The Neumann gap of a polyomino of 16 squares

· · · · A · · · · ·
· · · B C D E F · ·
· · · G H · I J K L
M N O P · · · · · ·

With ∂ψ/∂n = 0 on the boundary of these 16 unit squares, the continuum −∇² has λ₁ = 0. Bound λ₂. Does the Payne–Weinberger bound for convex regions survive?

Bounds are rounded outwards (lower ones down, upper ones up). Widths and ratios come from the printed bounds.

Let m be the mean of ψ on a square. Over adjacent pairs, Σ(m − m′)² ≤ ∫|∇ψ|², and the variance within the squares is at most ∫|∇ψ|²/π². Adding the variances between and within them gives 1/λ₂ ≤ 1/a + 1/π², where a is the gap of the squares' graph Laplacian.

Dropping GH and IJ leaves a tree. Join every pair of squares by its path. By Cauchy–Schwarz, 16/a is at most the largest total length of the paths through one link.

link | smaller side | sizes | each side's summed distances to it | total length
CD | DEFIJKL | 7, 9 | 17, 23 | 7×9 + 9×17 + 7×23 = 377
BC | BGMNOP | 6, 10 | 15, 26 | 6×10 + 10×15 + 6×26 = 366
DE | EFIJKL | 6, 10 | 11, 32 | 6×10 + 10×11 + 6×32 = 362
BG | GMNOP | 5, 11 | 10, 36 | 5×11 + 11×10 + 5×36 = 345
GP | MNOP | 4, 12 | 6, 47 | 4×12 + 12×6 + 4×47 = 308
EF | FJKL | 4, 12 | 6, 43 | 4×12 + 12×6 + 4×43 = 292
OP | MNO | 3, 13 | 3, 59 | 3×13 + 13×3 + 3×59 = 255
FJ | JKL | 3, 13 | 3, 55 | 3×13 + 13×3 + 3×55 = 243
NO | MN | 2, 14 | 1, 72 | 2×14 + 14×1 + 2×72 = 186
JK | KL | 2, 14 | 1, 68 | 2×14 + 14×1 + 2×68 = 178
MN | M | 1, 15 | 0, 86 | 15 + 86 = 101
KL | L | 1, 15 | 0, 82 | 15 + 82 = 97
EI | I | 1, 15 | 0, 52 | 15 + 52 = 67
AC | A | 1, 15 | 0, 46 | 15 + 46 = 61
CH | H | 1, 15 | 0, 46 | 15 + 46 = 61

So a ≥ 16/377 and λ₂ ≥ 0.0422. The full Laplacian has the diagonal (1, 2, 4, 2, 3, 2, 3, 2, 2, 3, 2, 1, 1, 2, 2, 2). With 0.0695 taken off it, the pivots are 0.931, 1.93, 2.34, 1.50, 2.27, 1.49, 2.25, 0.574, 1.28, 0.833, 0.731, −0.438, 0.931, 0.856, 0.762, 0.0016. Only L's is negative, so a > 0.0695 and λ₂ ≥ 0.0690. From above, try a bilinear ψ with these corner values:

  ·   ·   ·   ·   2   2   ·   ·   ·   ·   ·
  ·   ·   ·   6   4   0  −7 −13 −15   ·   ·
  ·   ·   ·   7   6   2  −9 −14 −17 −20 −21
 23  22  19  13   9   6 −13 −14 −18 −20 −21
 23  22  19  15  13   ·   ·   ·   ·   ·   ·

Summed from A to P, ∫|∇ψ|² = (40 + 28 + 120 + 502 + 196 + 52 + 168 + 148 + 94 + 76 + 40 + 6 + 6 + 54 + 160 + 112)/6 = 901/3, ∫ψ² = (160 + 1204 + 384 + 688 + 4258 + 7858 + 2838 + 1264 + 5668 + 8968 + 12676 + 15132 + 18228 + 15156 + 9880 + 5680)/36 = 55021/18 and ∫ψ = 3/4. Without its mean, ψ gives λ₂ ≤ 0.0983. On triangles of diameter h, Crouzeix–Raviart elements with Liu's correction, and conforming linear ones, give these lower and upper bounds:

h | edges | lower | upper | width/upper | time
1 | 111 | 0.0775 | 0.0988 | 22% | 10 ms
1/2 | 414 | 0.0826 | 0.0911 | 9.3% | 20 ms
1/4 | 1596 | 0.0848 | 0.0883 | 4.0% | 40 ms
1/8 | 6264 | 0.0858 | 0.0872 | 1.6% | 0.3 s (also bounding λ₃ to λ₆)

The farthest corners are 10 apart across and 2 in height. For a convex region, Payne and Weinberger would give λ₂ ≥ π²/104 = 0.0949. Here that is false: it is 1.09 times the upper bound 0.0872.